Two spin-½ fermions on a ring with a barrier

Two spin-½ fermions (ħ = m = 1) move in the continuum on a ring of circumference 12, with −6 ≤ x ≤ 6, in the potential v(x) = 0.5χ[−0.25, 0.25], where χ is 1 on its interval and 0 elsewhere. They have the softened dipolar repulsion w(r) = 1/(r² + 0.5625)^(3/2) along the chord r = (12/π)|sin(πΔx/12)|. E is the lowest singlet without flux. What does a flux Φ of half a quantum do?

Bounds, including those on w and one-particle levels, are rounded outwards (lower ones down, upper ones up). Gaps come from the printed numbers.

The lowest one-particle levels are:
Φ | orbital | free wavenumber | energy to first order in v | certified at least
0 | 1 | 0 | 0 + 0.0208 | 0.0139
0 | 2, 3 | ±(1/6)π | 0.1371 + 0.0208 ± 0.0206 | 0.1373, 0.1753
0 | 4, 5 | ±(1/3)π | 0.5483 + 0.0208 ± 0.0199 | 0.5492, 0.5892
½ | 1, 2 | ±(1/12)π | 0.0343 + 0.0208 ± 0.0208 | 0.0343, 0.0666
Dropping w gives E ≥ 2 × 0.0139 = 0.0278, and w ≥ w(12/π) ≥ 0.016 raises that to 0.0438.

A preliminary trial state gives E ≤ 0.14. Bazley's inequality w ≥ P[P(w + c)⁻¹P]⁻¹P − c holds for any projection P and shift c > 0. If P keeps the orbital products with energy under the cutoff 0.14 + c, all others stay at or above 0.14, and a finite matrix gives the bound. For the orbitals (1,1) alone, ⟨w⟩ ≈ 0.329 would become 1/13.70 − 0.02 ≈ 0.053 at c = 0.02. The cutoff 0.16 keeps (1,1) and (1,2), where 1/(w + 0.02) ≈ [[13.701, 0], [0, 7.244]]. From unrounded entries and orbital energies, H becomes [[0.0808, 0], [0, 0.2693]], which gives 0.080. The best trial state's main configurations in the first eight orbitals have these uncertified weights.
orbitals | energy | in that matrix's lowest state | in the best trial state
(1,1) | 2 × 0.0139 = 0.0278 | 1.0000 | 0.7681
(2,2) | 2 × 0.1373 = 0.2746 | left out | 0.1349
(3,3) | 2 × 0.1753 = 0.3506 | left out | 0.0605
(1,3) | 0.0139 + 0.1753 = 0.1892 | left out | 0.0336
(4,4) | 2 × 0.5492 = 1.0984 | left out | 0.0012
(5,5) | 2 × 0.5892 = 1.1784 | left out | 0.0010
(2,4) | 0.1373 + 0.5492 = 0.6865 | left out | 0.0002
all others | – | under 0.0005 | 0.0005

Rayleigh–Ritz gives upper bounds, and gaps are relative to w's effect, 0.107.
c | cutoff | states | lower | upper | gap | time
0.02 | 0.16 | 2 | 0.08 | 0.36 | 262% | 50 ms
0.2 | 0.34 | 5 | 0.125 | 0.180 | 51% | 50 ms
1 | 1.14 | 14 | 0.1337 | 0.1368 | 2.9% | 50 ms
3 | 3.14 | 38 | 0.13456 | 0.13483 | 0.25% | 50 ms
10 | 10.14 | 123 | 0.1346629 | 0.1346725 | 0.0090% | 80 ms
At the fixed cutoff 3.14, c = 0.15 gives 0.13342, c = 1.5 gives 0.13439, c = 3 gives 0.13456 and c = 3.3 gives only the omitted states' 3.14 − 3.3 = −0.16. Altogether 0.1346629 ≤ E ≤ 0.1346725.

The same method encloses the other states.
state | bound without w | main orbitals and weight | lower | upper | minus E
lowest triplet at Φ = 0 | 0.1512 | (1,2), 99% | 0.189384 | 0.189400 | [0.0547115, 0.0547371]
lowest singlet at Φ = ½ | 0.0686 | (1,1), 49% | 0.1842760 | 0.1842835 | [0.0496035, 0.0496206]
lowest triplet at Φ = ½ | 0.1009 | (1,2), 99% | 0.140369 | 0.140388 | [0.0056965, 0.0057251]
The flux raises the ground state by between 0.0056965 and 0.0057251. The ground state is a singlet at Φ = 0 and a triplet at Φ = ½.

Other repulsions give:
w | ground state at Φ = 0 | at Φ = ½ | shift
0.1/(r² + 0.5625)^(3/2) | singlet [0.05504, 0.05505] | singlet [0.10341, 0.10342] | [0.04836, 0.04838]
0.25/(r² + 0.5625)^(3/2) | singlet [0.08104, 0.08105] | triplet [0.11178, 0.11180] | [0.03073, 0.03076]
0.5/(r² + 0.5625)^(3/2) | singlet [0.10614, 0.10615] | triplet [0.12187, 0.12188] | [0.01572, 0.01574]
1.5/(r² + 0.5625)^(3/2) | singlet [0.15473, 0.15474] | triplet [0.15731, 0.15732] | [0.00257, 0.00259]